Symmetry sectors of spinless fermions on a triangle with a tail

The bonds ⟨ij⟩ are 1–2, 1–3, 2–3, 3–4. N fermions have H = Σ [V nᵢnⱼ − t(cᵢ†cⱼ + cⱼ†cᵢ)]. Enclose the lowest eigenvalue E₀, and find its symmetry, for
  (a) N = 2; t = −1; V = 6 on 3–4 and −1 elsewhere
  (b) N = 2; t = 1; V = 4
  (c) N = 2; t = 1; V = 6

Bounds are rounded outwards (lower ones down, upper ones up), and the distance from E₀ to the levels of any other sector is rounded down.

(a) Label each site by its occupation, and order the creation operators by site. A symmetry relabels them, and reordering gives a sign. Split the 6 states by their sign under the site swap (1 2). In a sector, the amplitudes of a few configurations fix the rest, and each row below gives Hψ at one of them.

Sector (+), on 1010, 1001, 0011: [[0, 1, 0], [1, 1, 1], [0, 2, 6]]. Each diagonal entry, less the sizes of the rest of its row, gives the start of a Gershgorin disc: −1, −1, 4. So no level is below −1.

Sector (−), on 1100, 1010, 1001: [[−1, 2, 0], [1, −2, 1], [0, 1, −1]]. Its characteristic polynomial is x³ + 4x² + 2x − 1 = (x + 1)(x² + 3x − 1). The lowest root is −3/2 − √13/2 ≈ −3.3028.

So E₀ = −3/2 − √13/2 ≈ −3.3028, in sector (−). Every level of the other sector is at least 2.30 higher. A bound from the fully symmetric sector alone would have been false.

(b) Split the 6 states by their sign under the site swap (1 2).

Sector (+), on 1010, 1001, 0011: [[3, −1, 0], [−1, −1, −1], [0, −2, 4]]. Its polynomial is x³ − 6x² + 2x + 22. At x = −1.58 − u, it is −(u³ + 10.74u² + 28.4492u + 0.0827…), which has no zero for u ≥ 0, and at x = −1.57 it has the other sign, about 0.20. So the lowest root lies between −1.58 and −1.57.

Sector (−), on 1100, 1010, 1001: [[4, −2, 0], [−1, 5, −1], [0, −1, 1]]. Gershgorin's discs start at 2, 3, 0. So no level is below 0.

So −1.58 ≤ E₀ ≤ −1.57, in sector (+). Every level of the other sector is at least 1.57 higher.

(c) Split the 6 states by their sign under the site swap (1 2).

Sector (+), on 1010, 1001, 0011: [[5, −1, 0], [−1, −1, −1], [0, −2, 6]]. Its polynomial is x³ − 10x² + 16x + 46. At x = −1.43 − u, it is −(u³ + 14.29u² + 50.7347u + 0.253…), and at x = −1.42 it is about 0.25. So the lowest root lies between −1.43 and −1.42.

Sector (−), on 1100, 1010, 1001: [[6, −2, 0], [−1, 7, −1], [0, −1, 1]]. Gershgorin's discs start at 4, 5, 0. So no level is below 0.

So −1.43 ≤ E₀ ≤ −1.42, in sector (+). Every level of the other sector is at least 1.42 higher.